Ising network of six spins with a mode that stretches three bonds

With Pauli matrices X, Y, Z, and no cut-off on the quanta, whose energy is the unit,
H = h + a†a + gV(a + a†), g = 0.4,
h = 0.5(X₁ + X₂ + X₃ + X₄ + X₅ + X₆) + Z₁Z₂ + Z₁Z₆ + Z₂Z₃ + Z₂Z₆ + Z₃Z₄ + Z₄Z₅ + Z₅Z₆,
V = Z₁Z₂ + Z₃Z₄ + Z₅Z₆.
Enclose the lowest energy E.

Bounds are rounded outwards (lower ones down, upper ones up). Gaps come from the printed numbers.

h has the lowest level −5.545. With |A|² = A†A, dropping |a + gV|² leaves h − 0.16V² ≥ −6.804, where
V² = 3 + 2(Z₁Z₂Z₃Z₄ + Z₁Z₂Z₅Z₆ + Z₃Z₄Z₅Z₆).
The bound ignores the commutators
C = [h, V] = −i(Y₁Z₂ + Z₁Y₂ + Y₃Z₄ + Z₃Y₄ + Y₅Z₆ + Z₅Y₆),
D = [V, C] = −2(X₁ + X₂ + X₃ + X₄ + X₅ + X₆),
C†C = 6 + 2(X₁X₂ + X₃X₄ + X₅X₆) + 2(Y₁Z₂Y₃Z₄ + Y₁Z₂Z₃Y₄ + Z₁Y₂Y₃Z₄ + Z₁Y₂Z₃Y₄ + Y₁Z₂Y₅Z₆ + Y₁Z₂Z₅Y₆ + Z₁Y₂Y₅Z₆ + Z₁Y₂Z₅Y₆ + Y₃Z₄Y₅Z₆ + Y₃Z₄Z₅Y₆ + Z₃Y₄Y₅Z₆ + Z₃Y₄Z₅Y₆).

Eigenstates have ⟨[H, Va]⟩ = ⟨(C − V)a − gV²⟩ = 0. Adding cg times this and its adjoint turns the square into |a + g(1 − c)V − gcC|², and leaves h − g²[(1 + c²)V² − c(1 − c)D + c²C†C]. Its lowest level, a lower bound on E for any c, is at least −6.792 at c = 0.03, −6.786 at 0.05, −6.784 at 0.1, −6.797 at 0.15 and −6.825 at 0.2 (near the best of eleven values tried, 20 ms in all). For c = 0.1 the operator is
h − 0.1616V² + 0.0144D − 0.0016C†C = −0.4944 + 0.4712(X₁ + X₂ + X₃ + X₄ + X₅ + X₆) − 0.0032(X₁X₂ + X₃X₄ + X₅X₆) + Z₁Z₂ + Z₁Z₆ + Z₂Z₃ + Z₂Z₆ + Z₃Z₄ + Z₄Z₅ + Z₅Z₆ − 0.0032(Y₁Z₂Y₃Z₄ + Y₁Z₂Z₃Y₄ + Z₁Y₂Y₃Z₄ + Z₁Y₂Z₃Y₄ + Y₁Z₂Y₅Z₆ + Y₁Z₂Z₅Y₆ + Z₁Y₂Y₅Z₆ + Z₁Y₂Z₅Y₆ + Y₃Z₄Y₅Z₆ + Y₃Z₄Z₅Y₆ + Z₃Y₄Y₅Z₆ + Z₃Y₄Z₅Y₆) − 0.3232(Z₁Z₂Z₃Z₄ + Z₁Z₂Z₅Z₆ + Z₃Z₄Z₅Z₆).

The adiabatic bound works with the coordinate q = (a + a†)/2 instead. The zero-point energy of an oscillator of frequency κ gives a†a ≥ (1 − κ²)q² − (1 − κ)/2, and what is left can be minimized at each q. The lowest level of h + 0.8qV is concave in q, so it lies above its chords, and its slope is at most 2.4 in size. At q = −1.4, −1.2, …, 1.4 it is at least −4.943, −4.812, −4.712, −4.66, −4.691, −4.861, −5.167, −5.545, −5.958, −6.388, −6.828, −7.276, −7.73, −8.187, −8.648. With κ = 0.2 the worst piece is −5.445 − 2.285q + 0.96q² − 0.4, at q ≈ 1.190, so E ≥ −7.205. A finer and wider grid gives −7.205 at κ = 0.2, and a coherent state at q = 1.15 gives E ≤ −6.749.

Ritz gives −6.218 with 1 quantum, −6.525 with 2, −6.727 with 4 and −6.758456 with 8. From below, E ≥ x if every 64×64 pivot Fₙ = h + n − x − (n + 1)g²VFₙ₊₁⁻¹V is positive, where a completed square shows Fₙ ≥ n/2 for large n. With that and Ritz at 21 quanta, E is in [−6.7585349, −6.7585348] (0.1 s). Relative to the shift from h's level (≈ 1.21) the gaps are 3.8% (square), 2.1% (commutator) and 37% (adiabatic).

uncertified means | h | V² | D | C†C
lowest level at c = 0 | −5.48 | 8.26 | 3.12 | 6.65
at c = 0.1 | −5.47 | 8.35 | 2.89 | 6.60
Ritz state, with ⟨a†a⟩ ≈ 1.3 | −5.44 | 8.42 | 2.69 | 6.72

As g varies, with the lower bounds on the left:
g | square | commutator (c) | adiabatic (κ) | E | coherent state
0.1 | −5.619 | −5.616 (0.1) | −5.820 (0.75) | [−5.612, −5.611] | −5.608
0.2 | −5.844 | −5.835 (0.1) | −6.162 (0.5) | [−5.823, −5.822] | −5.814
0.3 | −6.235 | −6.219 (0.1) | −6.609 (0.3) | [−6.199, −6.198] | −6.188
0.4 | −6.804 | −6.784 (0.1) | −7.205 (0.2) | [−6.759, −6.758] | −6.749
0.6 | −8.499 | −8.477 (0.05) | −8.927 (0.1) | [−8.451, −8.450] | −8.443
0.8 | −10.946 | −10.927 (0.05) | −11.390 (0.05) | [−10.904, −10.903] | −10.899